Onsager's bound for 43 ions in an anisotropic harmonic trap

43 classical point ions move in three dimensions: 30 of kind A (charge q = 1), 10 of kind B (charge q = 2) and 3 of kind C (charge q = 6). A pair at distance r has the energy qq′/r, and the trap gives each particle q(x² + 2y² + 2z²)/2. Enclose the lowest energy E₀.

Bounds are rounded outwards (lower ones down, upper ones up), and the balanced spring constants down. Gaps come from the printed bounds.

Onsager's idea is to smear each charge over a ball of radius a. By Newton's theorem that can only lower the repulsions, and it adds the self-energy 3q²/(5a). The result is a charged fluid, whose energy is convex in its density, so it can't lie below the fluid's equilibrium.

The fluid. A uniform ellipsoid with charge Q = 68 cancels the trap if its semi-axes have the product 3Q/5 = 204/5 and its depolarizing factors are 1/5, 2/5 and 2/5. The semi-axes X, Y, Z = 4.99588, 2.85775, 2.85775 balance spring constants of 0.99999, 1.99999, 1.99999, just below the true ones, which keeps the bound valid. Its energy is 0.9Q² R_F(X², Y², Z²) = 4161.6 × 0.282479 ≈ 1175.56, with Carlson's elliptic integral.

Smearing also raises a particle's trap energy by (1/2)qa². The two costs are least at a³ = (3/5)q, when the ball has the fluid's density, and then total 0.9q²/a. The table uses the unrounded a.
kind | a | cost each | cost in all
A | 0.8434 | 1.06707 | 32.01
B | 1.0627 | 3.38773 | 33.88
C | 1.5326 | 21.14029 | 63.42
Subtracting 129.31 gives E₀ ≥ 1046.25.

The best of 300 numerical descents gives 1046.25 ≤ E₀ ≤ 1047.84. Smearing adds 17.24 to each of its second moments Σqx², which the table compares with the fluid's.
axis | fluid's edge | farthest particle | fluid's moment | crystal's | smeared crystal's
x | 5.00 | 4.32 | 339.4 | 321.8 | 339.0
y | 2.86 | 2.33 | 111.1 | 94.13 | 111.4
z | 2.86 | 2.26 | 111.1 | 94.25 | 111.5

Overlapping balls account for 13.9% of the gap (uncertified, from unrounded values): 48 AA pairs within 1.69, the closest at 1.33 (2.2%); 48 AB pairs within 1.91, the closest at 1.50 (4.4%); 23 AC pairs within 2.38, the closest at 1.98 (2.8%); 13 BB pairs within 2.13, the closest at 1.67 (2.0%); 8 BC pairs within 2.60, the closest at 2.22 (2.0%) and 3 CC pairs within 3.07, the closest at 2.75 (0.5%). The rest is the smeared crystal's energy above the fluid's. Relative to the correlation energy, 127.7, by which the crystal undercuts the 1175.56 of the fluid, the gap is 1.2%. Other shapes, each at its best size, do no better:
smearing | lower bound | gap
hollow spheres | 1039.79 | 6.3%
Gaussian clouds | 1041.86 | 4.7%
balls of one radius, 1.162 | 1037.7 | 7.9%

By the virial theorem the trap holds a third of E₀, so in any ground state its energy is between 348.75 and 349.28.